The order of the levels of an ion with a frozen exponential core

In the continuum in three dimensions, H = −½∇² + V(r) in atomic units, with V(r) = −6/r − 2(1/r + 3)e^(−6r). A level's label starts with its number of radial nodes plus ℓ + 1. In what order do the lowest levels come, and how short a proof does each step have?

Bounds are rounded outwards (lower ones down, upper ones up), and each staircase's heights away from the curve that it bounds, sometimes with an extra margin. Gaps between levels come from the printed numbers.

At a fixed energy ε, w = √r times the radial function obeys w″ = Qw in the variable ln r, with Q = (ℓ + ½)² + 2r²(V − ε). By Sturm's theorem its zeros count the sector's levels below ε, and raising Q can only remove zeros. So a staircase above Q can prove that one level is below ε, and a staircase below Q that the next is above. The table lists consecutive levels from a validated integration, with the running number of states, not counting spin. It then gives the gap to the next level, between the middles of their intervals and relative to the lower one's binding energy, a separating ε, and the fewest steps found for the two staircases, with at most 60 each and round radii.

level | E between | states | gap | ε | steps
1s | −26.79 and −26.78 | 1 | 80% | −12 | 5 + 4
2s | −5.323 and −5.322 | 2 | 7.0% | – | none found
2p | −4.953 and −4.952 | 5 | 55% | −4 | 9 + 5
3s | −2.223 and −2.222 | 6 | 4.7% | – | none found
3p | −2.118 and −2.117 | 9 | 4.8% | – | none found
3d | −2.017 and −2.016 | 14 | 40% | −1.8 | 10 + 8
4s | −1.2157 and −1.2156 | 15 | 3.5% | – | none found
4p | −1.1731 and −1.1730 | 18 | 3.4% | – | none found
4d | −1.1333 and −1.1332 | 23 | – | – | –

On a step of height ±k², let a be k times its length in ln r. Then y = w′/w becomes k(y + k tanh a)/(k + y tanh a) for +k², and k(y − k tan a)/(k + y tan a) for −k². A finite first step starts w at y = k, and the last step adds a zero if it's entered with y < −k. A wall is an infinitely high step, which starts w at zero or ends the count. Each row gives the radius where a step ends, its height (proved in interval arithmetic), a, the new y and the zeros so far. The proof itself uses unrounded a and y.

For 1s < −12, Q = 0.25 − 12r + 24r² + (−4r − 12r²)e^(−6r), and a staircase above Q must give at least one zero:
r | height | a | y | zeros
0.043 | 0.26 | – | 0.5099 | 0
0.095 | −0.37 | 0.4822 | 0.1331 | 0
0.41 | −0.94 | 1.418 | −3.255 | 0
0.85 | 7.32 | 1.973 | 4.144 | 1
∞ | wall | – | – | 1

For 2s > −12, Q = 0.25 − 12r + 24r² + (−4r − 12r²)e^(−6r), and a staircase below Q must give at most one zero:
r | height | a | y | zeros
0.0135 | 0.04 | – | 0.2000 | 0
0.049 | −0.45 | 0.8648 | −0.4347 | 0
0.61 | −1.65 | 3.239 | −0.5796 | 1
∞ | 1.68 | – | k ≈ 1.296 | 1

For 2p < −4, Q = 2.25 − 12r + 8r² + (−4r − 12r²)e^(−6r), and a staircase above Q must give at least one zero:
r | height | a | y | zeros
0.135 | 2.26 | – | 1.503 | 0
0.24 | 0.44 | 0.3817 | 0.9560 | 0
0.35 | −0.56 | 0.2823 | 0.5391 | 0
0.49 | −1.32 | 0.3866 | 0.05996 | 0
0.95 | −1.96 | 0.9269 | −1.708 | 0
1.15 | −0.99 | 0.1901 | −2.836 | 0
1.45 | 1.67 | 0.2996 | −6.800 | 0
2.35 | 18.24 | 2.062 | 4.922 | 1
∞ | wall | – | – | 1

For 3s > −4, Q = 0.25 − 12r + 8r² + (−4r − 12r²)e^(−6r), and a staircase below Q must give at most two zeros:
r | height | a | y | zeros
0.012 | 0.06 | – | 0.2449 | 0
0.04 | −0.36 | 0.7224 | −0.2087 | 0
0.096 | −1.11 | 0.9224 | −2.165 | 0
1.65 | −4.37 | 5.946 | −1.050 | 2
∞ | 2.22 | – | k ≈ 1.490 | 2

For 3d < −1.8, Q = 6.25 − 12r + 3.6r² + (−4r − 12r²)e^(−6r), and a staircase above Q must give at least one zero:
r | height | a | y | zeros
0.42 | 6.26 | – | 2.502 | 0
0.65 | 1.54 | 0.5420 | 1.560 | 0
0.85 | −0.18 | 0.1138 | 1.064 | 0
1.05 | −1.42 | 0.2518 | 0.6162 | 0
1.3 | −2.41 | 0.3316 | 0.07190 | 0
2.05 | −3.22 | 0.8173 | −1.766 | 0
2.55 | −0.94 | 0.2116 | −3.242 | 0
3.2 | 4.72 | 0.4933 | −7.068 | 0
4.9 | 33.89 | 2.480 | 6.731 | 1
∞ | wall | – | – | 1

For 4s > −1.8, Q = 0.25 − 12r + 3.6r² + (−4r − 12r²)e^(−6r), and a staircase below Q must give at most three zeros:
r | height | a | y | zeros
0.012 | 0.06 | – | 0.2449 | 0
0.032 | −0.25 | 0.4904 | −0.01745 | 0
0.066 | −0.74 | 0.6227 | −0.6445 | 0
0.12 | −1.46 | 0.7224 | −3.226 | 0
0.46 | −4.79 | 2.941 | −2.139 | 1
2.9 | −9.76 | 5.752 | −0.2173 | 3
3.7 | −4.28 | 0.5040 | −1.442 | 3
∞ | 5.13 | – | k ≈ 2.265 | 3